Ternary alloy on the hexagonal diamond lattice: how to share the energy among clusters

The infinite hexagonal diamond lattice has sites (1,0,−1), (0,0,0), (0,0,3), (1,0,4), repeated with periods (1,1,0), (−1,2,0) and (0,0,8), with metric R² = 8x² + 8xy + 8y² + z². Each site holds an atom X, Y or Z. An X or Y has the energy −μ, and a pair of them has V, labelled by its symmetry class and species. Z has no energy.

class | R² | example | pairs per site
1 | 9 | (1,0,−1) to (0,0,0), Δz = ±1 | 3/2
1′ | 9 | (0,0,0) to (0,0,3), Δz = ±3 | 1/2

Bound the ground-state energy per site, E₀, for (V₁_XX, V₁_YY, V₁_XY, V₁′_XX, V₁′_YY, V₁′_XY, μ_X, μ_Y) = (3, 1, 2, 2, 3, −1, 2, 5), (5, 5, 5, 4, 4, −3, 9, 8) and (4, 3, −1, −3, 3, 2, 4, 2).

With θ and P the fractions of sites and of ordered pairs that hold those species, the energy per site is E = (3/2)V₁_XX P₁_XX + (3/2)V₁_YY P₁_YY + 3V₁_XY P₁_XY + (1/2)V₁′_XX P₁′_XX + (1/2)V₁′_YY P₁′_YY + V₁′_XY P₁′_XY − μ_X θ_X − μ_Y θ_Y. If a cluster's energy ε averages to E over its symmetry images, then E₀ ≥ min ε. Equal shares divide each coefficient by the number of such terms in the cluster. Optimized shares, from a linear program, move weight between terms that are congruent under the lattice's symmetries. Consistent marginals also allow differences of congruent products that are not in H, which average to zero too. Every bound is checked exactly on all states. The clusters need not be nested, and a site's letter also stands for its value.

sites | cluster | terms in θ_X, θ_Y, P₁_XX, P₁_YY, P₁_XY, P₁′_XX, P₁′_YY, P₁′_XY | states up to symmetry
5 | a (1,0,−4), b (1,0,−1), c (2,−1,0), d (0,0,0), e (1,1,0) | 5, 5, 3, 3, 6, 1, 1, 2 | 90
6 | a (1,0,−1), b (0,0,0), c (1,1,0), d (0,0,3), e (1,1,3), f (1,0,4) | 6, 6, 4, 4, 8, 2, 2, 4 | 216
8 | a (1,0,−1), b (2,−1,0), c (0,0,0), d (1,1,0), e (2,−1,3), f (0,0,3), g (1,1,3), k (1,0,4) | 8, 8, 6, 6, 12, 3, 3, 6 | 771

For (3, 1, 2, 2, 3, −1, 2, 5), take species Y where z ≡ 1 mod 2; otherwise species Z (4-site cell). Its moments (θ_X, θ_Y, P₁_XX, P₁_YY, P₁_XY, P₁′_XX, P₁′_YY, P₁′_XY) are (0, 1/2, 0, 0, 0, 0, 0, 0), so E₀ ≤ −5/2. The table gives a lowest state of each cluster under equal shares, and its lower bounds. Gaps, in brackets, are relative to the ordering energy (a uniformly random configuration’s energy minus this one’s), −5/6 + 5/2 = 5/3. Consistent marginals gain nothing over optimized shares on these clusters.

sites | lowest state | equal | optimized
5 | YZYYY | −4 (90%) | −5/2
6 | ZXXYYY | −35/12 (25%) | −5/2
8 | ZXXXYYYZ | −25/8 (38%) | −5/2

So E₀ = −5/2. On 5 sites equal shares pick YZYYY, which, averaged over the cluster's symmetries, gives ⟨bʸ⟩ = 0 but ⟨cʸ⟩ = 1 (aˣ is 1 if a holds X, and otherwise 0), although these are congruent.

For (5, 5, 5, 4, 4, −3, 9, 8), take species Y where 2x − 2y + 3z ≡ 2 mod 6; species X for 5; otherwise species Z (4-site cell). Its moments are (1/4, 1/4, 0, 0, 0, 0, 0, 1/4), so E₀ ≤ −5. Gaps, in brackets, are relative to the ordering energy, −20/9 + 5 = 25/9. Consistent marginals gain nothing over optimized shares on these clusters.

sites | lowest state | equal | optimized
5 | XZXXX | −36/5 (79%) | −5
6 | ZXXYYZ | −43/6 (78%) | −5
8 | ZXXXYYYZ | −63/8 (104%) | −5

So E₀ = −5. On 5 sites equal shares pick XZXXX, which gives ⟨bˣ⟩ = 0 but ⟨cˣ⟩ = 1.

For (4, 3, −1, −3, 3, 2, 4, 2), take species Y where x − y ≡ 1 mod 3; otherwise species X (4-site cell). Its moments are (1/2, 1/2, 0, 0, 1/2, 1/2, 1/2, 0), so E₀ ≤ −9/2. Gaps, in brackets, are relative to the ordering energy, −17/18 + 9/2 = 32/9. Consistent marginals gain nothing over optimized shares on these clusters.

sites | lowest state | equal | optimized
5 | XXYYY | −29/5 (37%) | −9/2
6 | YXXXXY | −19/3 (52%) | −9/2
8 | YXXXXXXY | −13/2 (56%) | −9/2

So E₀ = −9/2. On 5 sites equal shares pick XXYYY, which gives ⟨aʸ⟩ = 0 but ⟨cʸ⟩ = 1.

The linear programs for the two largest clusters took 0.09 s on 6 sites and 0.2 s on 8 sites.